Four strictly correlated electrons in a dome-shaped dot

In the continuous plane, four electrons have a density ρ ∝ (1 − r²/4) for r < 2. Pairs at distance d repel with w = 1/d. V is the least mean repulsion of any plan, a joint distribution of the 4 positions with density ρ.

Bounds on V and on integrals are rounded outwards (lower ones down, upper ones up), and percentages come from the printed numbers. The tangent's constant term is rounded down.

For a closed-form bound, project each position stereographically to a unit vector X in three dimensions, with r = 1.1 on the equator. Then 1/d = cc′/|X − X′| for c² = 2.2/(1.21 + r²). By its tangent in |X − X′|² near 1.6², 1/|X − X′| is at least 0.6933 + 0.2441 X·X′. The pair sums are squares of Σc and ΣcX less self-terms, and a mean square is at least the squared mean. With ∫ρc ≥ 3.916, ∫ρc² ≤ 3.968 and |∫ρcX| ≥ 0.64, this gives V ≥ ½[0.6933(3.916² − 3.968) + 0.2441(0.64² − 3.968)] ≥ 3.50.

Upper bounds. The mean number N(r) within r is 1, 2, … at r = 0.732, 1.08, 1.41. Cut ρ into 1600 thin annuli of equal weight, deal them into 400 equally likely configurations, optimize each one's angles and rotate it at random. Placing electrons at N(r) = t, 1 + t, 2 + t, … for 0 < t < 1 gives V ≤ 3.61709, the zigzag t, 2 − t, 2 + t, 4 − t gives 3.56609, and annealing the deal gives 3.56261 (2 s).

Lower bounds. Suppose w ≥ g = u(r) + u(r′) + Σ_{l≤L} K_l(r, r′) cos lθ at all radii and mutual angles θ, where each kernel K_l is positive semidefinite. Summed over all pairs and self-pairs, its term is a sum of squared multipole moments, which average at least those of ρ (zero for l > 0). So V ≥ 3∫ρu + ½∬ρρK₀ − ½Σ∫ρK_l(r, r). A semidefinite program finds g in 16 radial splines, and interval arithmetic checks it everywhere, lowering it slightly where needed. Gaps to the best plan are relative to its repulsion:
L | unknowns | V ≥ | gap | time | g at r = r′ = 1.1
0 | 136 | 2.98279 | 16% | 5 s | 0.455
1 | 272 | 3.51131 | 1.4% | 5 s | 0.627 + 0.209 cos θ
2 | 408 | 3.56030 | 0.065% | 6 s | 0.694 + 0.292 cos θ + 0.053 cos 2θ
3 | 544 | 3.56049 | 0.060% | 7 s | 0.694 + 0.292 cos θ + 0.053 cos 2θ
Terms of g under 0.0005 in size are left out.

So 3.56049 ≤ V ≤ 3.56261. What follows is uncertified.

The bound's derivative approximates the Kantorovich potential v = δV/δρ; a trap −v would balance the repulsion. The last three columns are averages over the best plan, for an electron at r and for the count within r:
r | N(r) | ρ | v − v(1.8) | r² × outward force | distance to nearest neighbour | count's variance
0.32 | 0.20 | 0.62 | 1.23 | 0.06 | 1.3 | 0.16
0.56 | 0.60 | 0.59 | 1.07 | 0.25 | 1.4 | 0.24
0.73 | 0.99 | 0.55 | 0.920 | 0.47 | 1.4 | 0.06
0.88 | 1.40 | 0.51 | 0.785 | 0.70 | 1.4 | 0.30
1 | 1.75 | 0.48 | 0.674 | 0.92 | 1.4 | 0.20
1.1 | 2.05 | 0.44 | 0.580 | 1.18 | 1.4 | 0.23
1.3 | 2.67 | 0.37 | 0.393 | 1.53 | 1.4 | 0.29
1.4 | 2.96 | 0.32 | 0.306 | 1.68 | 1.4 | 0.18
1.6 | 3.48 | 0.23 | 0.144 | 1.96 | 1.5 | 0.25
1.8 | 3.86 | 0.12 | 0 | 2.18 | 1.7 | 0.12

How closely the rounded series for g follow w at r = r′ = 1.1:
θ | w | L = 1 | L = 2 | L = 3
15° | 3.482 | 0.829 | 1.022 | 1.022
30° | 1.756 | 0.808 | 0.973 | 0.973
45° | 1.188 | 0.775 | 0.900 | 0.900
60° | 0.909 | 0.732 | 0.814 | 0.814
75° | 0.747 | 0.681 | 0.724 | 0.724
90° | 0.643 | 0.627 | 0.641 | 0.641
105° | 0.573 | 0.573 | 0.573 | 0.573
120° | 0.525 | 0.523 | 0.522 | 0.522
150° | 0.471 | 0.446 | 0.468 | 0.468
180° | 0.455 | 0.418 | 0.455 | 0.455

Each program's dual is a relaxed pair distribution. In any plan 4 + 2⟨Σ_{i<j} cos lθ⟩ is a mean square, but these distributions need to keep it nonnegative only for l ≤ L:
l | L = 1 | L = 2 | L = 3 | plan
1 | 0.1 | 0.2 | 0.2 | 0.2
2 | −5 | 0.3 | 0.3 | 0.1
3 | 13 | 1.8 | 2.2 | 1.4
4 | 6 | 13 | 13 | 11
5 | −5 | −1.5 | −1.4 | 1.9
6 | 8 | 3 | 2.9 | 1.9

Some of the plan's configurations, as radii and angles from the outermost, with their repulsion before rounding:
1.5 at 0°, 1.4 at 144°, 1.1 at 252°, 0.23 at 65°: repulsion 3.54
1.5 at 0°, 1.4 at 162°, 0.96 at 262°, 0.39 at 75°: repulsion 3.55
1.7 at 0°, 1.2 at 169°, 0.89 at 269°, 0.51 at 72°: repulsion 3.54
1.9 at 0°, 1.1 at 174°, 0.83 at 275°, 0.61 at 72°: repulsion 3.51
1.8 at 0°, 1.1 at 179°, 0.74 at 278°, 0.69 at 80°: repulsion 3.56